Barta and Temple with polynomials for a Coulomb-plus-linear potential in a ball

(a) A particle in the unit ball, with ψ = 0 on the boundary, has H = −∇² + V with V = −4/r − 2r (ħ²/2m = 1). E₀ is its lowest energy with angular momentum ℓ = 2. Enclose E₀.
(b) As in (a), with V = −4/r − 30r.

Bounds are rounded outwards (lower ones down, upper ones up), the second level without V is rounded down, and energy variances are rounded up. Gaps and percentages come from the rounded numbers as printed.

(a) Writing ψ = r²Yf(r), with Y a spherical harmonic, makes f a radial function in 7 dimensions, with ∇²f = f″ + 6f′/r and weight r⁶.

If f > 0 inside, Barta's inequality gives E₀ ≥ inf U, where U = Hf/f.

For f = (1 − r)(1 − 3r/4) = 1 − 7r/4 + 3r²/4, Hf = 13/(2r) − 7/2 − 5r + 7r²/2 − 3r³/2, and
  r(4 − 3r)(U − 191/8) = 26 − 167r/2 + 509r²/8 + 6r³ = (r − 2/3)²(125/8 + 6r) + 56(r − 7/12)² ≥ 0
so E₀ ≥ 191/8 = 23.875.

Without V the second level of this sector is j² > 82, with j the second zero of the Bessel function of order 5/2. As for hydrogen, −(1/12)∇² − 4/r ≥ −(2/3)²/(1/12) = −16/3, which leaves 11/12 of the kinetic energy. As
  V + 4/r + 2 = 2 − 2r = 2(1 − r) ≥ 0
H's second level is E₁ ≥ 451/6 − 16/3 − 2 > 67 = ρ. If E₁ ≥ ρ, then (H − E₀)(H − ρ) ≥ 0, so a state of mean energy η < ρ and variance σ² gives Temple's bounds η − σ²/(ρ − η) ≤ E₀ ≤ η.

For f = 1 − 7r/4 + 3r²/4, (H − 25)f = 13/(2r) − 57/2 + 155r/4 − 61r²/4 − 3r³/2. Averaging over the normalized measure, ⟨rⁿ⟩ = 7/(n + 7). Then
  ‖f‖² = ⟨1 − 7r/2 + 73r²/16 − 21r³/8 + 9r⁴/16⟩ = 1 − 49/16 + 511/144 − 147/80 + 63/176 = 13/1980
  (f, (H − 25)f) = ⟨13/(2r) − 319/8 + 187r/2 − 1671r²/16 + 217r³/4 − 141r⁴/16 − 9r⁵/8⟩ = 91/12 − 319/8 + 1309/16 − 3899/48 + 1519/40 − 987/176 − 21/32 = 13/5280
  ‖(H − 25)f‖² = ⟨169/(4r²) − 741/(2r) + 1316 − 2407r + 37621r²/16 − 8771r³/8 + 1861r⁴/16 + 183r⁵/4 + 9r⁶/4⟩ = 1183/20 − 1729/4 + 1316 − 16849/8 + 263347/144 − 61397/80 + 13027/176 + 427/16 + 63/52 = 35/1287
so η = 25 + (13/5280)/(13/1980) = 203/8 and σ² = (35/1287)/(13/1980) − (3/8)² < 4.01. Thus E₀ ≥ 203/8 − 4.01/(67 − 203/8) > 25.278.

So 25.278 ≤ E₀ ≤ 25.375, a gap of 0.29% of the kinetic energy (33.3). Numerically (uncertified) E₀ ≈ 25.3432. On the same scale the lower bounds 23.875 and 25.278 miss it by 4.4% and 0.20%, and the upper by 0.095%.

(b) For f = (1 − r)(1 − 2r/3) = 1 − 5r/3 + 2r²/3, Hf = 6/r − 8/3 − 98r/3 + 50r² − 20r³, and
  r(1 − r)(3 − 2r)(U − 4) = 18 − 20r − 78r² + 142r³ − 60r⁴ = (r − 3/4)²[(1 − r)(8 + 60r) + 47/3] + (121/12)(r − 15/22)² ≥ 0
so E₀ ≥ 4.

For f = (1 − r)(1 − 3r²/5) = 1 − r − 3r²/5 + 3r³/5, Hf = 2/r + 62/5 − 42r + 138r²/5 + 18r³ − 18r⁴, and
  r(5 − 3r²)(U − 17/3) = 10 + 131r/3 − 138r² + 17r³ + 90r⁴ = (r − 7/10)²(181/10 + 143r + 90r²) + (1131/1000 − 319r/300) ≥ 0
so E₀ ≥ 17/3 > 5.666.

As for hydrogen, −(1/12)∇² − 4/r ≥ −(2/3)²/(1/12) = −16/3, which leaves 11/12 of the kinetic energy. As
  V + 4/r + 30 = 30 − 30r = 30(1 − r) ≥ 0
H's second level is E₁ ≥ 451/6 − 16/3 − 30 > 39 = ρ.

For f = 1 − r/2 − 3r²/2 + r³, (H − 7)f = −1/r + 16 − 89r/2 + 43r²/2 + 38r³ − 30r⁴. Averaging over the normalized measure, ⟨rⁿ⟩ = 7/(n + 7). Then
  ‖f‖² = ⟨1 − r − 11r²/4 + 7r³/2 + 5r⁴/4 − 3r⁵ + r⁶⟩ = 1 − 7/8 − 77/36 + 49/20 + 35/44 − 7/4 + 7/13 = 1031/51480
  (f, (H − 7)f) = ⟨−1/r + 33/2 − 51r + 75r²/4 + 110r³ − 503r⁴/4 − 41r⁵/2 + 83r⁶ − 30r⁷⟩ = −7/6 + 33/2 − 357/8 + 175/12 + 77 − 3521/44 − 287/24 + 581/13 − 15 = 5/1716
  ‖(H − 7)f‖² = ⟨1/r² − 32/r + 345 − 1467r + 10369r²/4 − 1275r³/2 − 15519r⁴/4 + 4304r⁵ + 154r⁶ − 2280r⁷ + 900r⁸⟩ = 7/5 − 112/3 + 345 − 10269/8 + 72583/36 − 1785/4 − 108633/44 + 7532/3 + 1078/13 − 1140 + 420 = 2267/51480
so η = 7 + (5/1716)/(1031/51480) = 7367/1031 and σ² = (2267/51480)/(1031/51480) − (150/1031)² < 2.18. Thus E₀ ≥ 7367/1031 − 2.18/(39 − 7367/1031) > 7.077.

So 7.077 ≤ E₀ ≤ 7.146, a gap of 0.21% of the kinetic energy (33.3). Numerically (uncertified) E₀ ≈ 7.1300. On the same scale the lower bounds 4.000, 5.666 and 7.077 miss it by 9.4%, 4.4% and 0.16%, and the upper by 0.048%.